The size of the ground state of an ion with a frozen exponential core, from energies alone

In the continuum in three dimensions, H = −½∇² + V(r) in atomic units, with V(r) = −6/r − 2(1/r + 6)e^(−12r). Without its wavefunction, bound the ground state's kinetic energy ⟨T⟩, ⟨r²⟩, ⟨1/r⟩, the density at the origin, and the polarizability α, defined by the second-order shift −½αF² under a potential Fz. Each gap is relative to the middle of its interval.

Bounds are rounded outwards (lower ones down, upper ones up), and the least transition energy Δ is rounded down. Gaps and other percentages come from the printed numbers.

Validated node counts give −23.58254 < E < −23.58253 for the ground state, and put the lowest p level above −4.59449. So every dipole transition costs at least Δ = 18.988. The Thomas–Reiche–Kuhn sum Σ(Eₙ − E)|⟨n|z|0⟩|² = 0.5 then gives ⟨r²⟩ ≤ 1.5/Δ ≤ 0.078998 and ⟨T⟩ ≥ 3Δ/4 ≥ 14.241 (Bertlmann–Martin).

For any f, the ground-state energy E(δ) of H + δf is concave in δ, with slope ⟨f⟩ at 0. So ⟨f⟩ lies between (E(δ) − E)/δ and (E − E(−δ))/δ, which need only lower bounds on E(±δ) and the upper bound on E. A numerical wavefunction was used to choose the size of δ, but any δ gives valid bounds.

For f = T, which changes the mass:
δ | E(δ) above | lower | E(−δ) above | upper | gap
0.1 | −21.027 | 25.5 | −26.766 | 31.9 | 22%
0.02 | −23.0274 | 27.7 | −24.1626 | 29.1 | 4.9%
0.004 | −23.46957 | 28.24 | −23.69652 | 28.50 | 0.92%

For f = r², H − δf is unbounded below, which gives no upper bound:
δ | E(δ) above | lower
50 | −21.17496 | 0.0481
10 | −23.05013 | 0.0532
2 | −23.47294 | 0.05479

For f = 1/r:
δ | E(δ) above | lower | E(−δ) above | upper | gap
0.5 | −19.9553 | 7.25 | −27.4838 | 7.81 | 7.4%
0.1 | −22.8351 | 7.47 | −24.3410 | 7.59 | 1.6%
0.02 | −23.43217 | 7.518 | −23.73336 | 7.542 | 0.32%

For f = V′ = 6/r² + (2/r² + 24/r + 144)e^(−12r):
δ | E(δ) above | lower | E(−δ) above | upper | gap
0.002 | −21.9180 | 832 | −25.5643 | 991 | 17%
0.0004 | −23.22700 | 888 | −23.95067 | 921 | 3.6%
0.00008 | −23.51045 | 901.0 | −23.65514 | 907.7 | 0.74%

From ⟨T⟩ ≤ 28.5, Heisenberg's inequality gives ⟨r²⟩ ≥ 1.125/⟨T⟩ ≥ 0.039473, and its Coulomb version gives ⟨1/r⟩ ≤ √(⟨T⟩/0.5) ≤ 7.5499. The first is exact for a Gaussian and the second for an exponential. At the uncertified true values, ⟨T⟩ ≈ 28.368, ⟨r²⟩ ≈ 0.055249 and ⟨1/r⟩ ≈ 7.5297, these two inequalities miss by 28% and 0.035%, while the sum rule misses ⟨r²⟩ by 43% and ⟨T⟩ by 50%.

Altogether 0.05479 ≤ ⟨r²⟩ ≤ 0.078998. Since α = 2Σ|⟨n|z|0⟩|²/(Eₙ − E), Cauchy–Schwarz with the sum rule gives α ≥ ⟨r²⟩²/2.25 ≥ 0.0013 (Kirkwood), and replacing each denominator by Δ gives α ≤ 2⟨r²⟩/(3Δ) ≤ 0.0028. By Schwinger's identity, |ψ(0)|² = ⟨V′⟩/(2π) is between 143.3 and 144.5.

The same steps for other parameters, each with its own small δ:
- V = −3/r − 2(1/r + 3)e^(−6r) has Δ = 6.7584 and 5.068 ≤ ⟨T⟩ ≤ 10.9, so 0.1032 ≤ ⟨r²⟩ ≤ 0.222, which miss the uncertified 0.14726 by 30% and 51%. Concavity gives ⟨r²⟩ ≥ 0.1462, so 0.00949 ≤ α ≤ 0.0219.
- V = −3/r − 2(1/r + 6)e^(−12r) has Δ = 4.9567 and 3.717 ≤ ⟨T⟩ ≤ 8.315, so 0.1352 ≤ ⟨r²⟩ ≤ 0.3027, which miss the uncertified 0.20212 by 33% and 50%. Concavity gives ⟨r²⟩ ≥ 0.1997, so 0.0177 ≤ α ≤ 0.0408.
- V = −6/r − 2(1/r + 1)e^(−2r) has Δ = 23.746 and 17.80 ≤ ⟨T⟩ ≤ 32.06, so 0.03509 ≤ ⟨r²⟩ ≤ 0.06317, which miss the uncertified 0.047073 by 25% and 34%. Concavity gives ⟨r²⟩ ≥ 0.04658, so 0.000964 ≤ α ≤ 0.00178.
- V = −6/r − 2(1/r + 3)e^(−6r) has Δ = 21.829 and 16.37 ≤ ⟨T⟩ ≤ 31.07, so 0.03620 ≤ ⟨r²⟩ ≤ 0.06872, which miss the uncertified 0.049337 by 27% and 39%. Concavity gives ⟨r²⟩ ≥ 0.04903, so 0.00106 ≤ α ≤ 0.00210.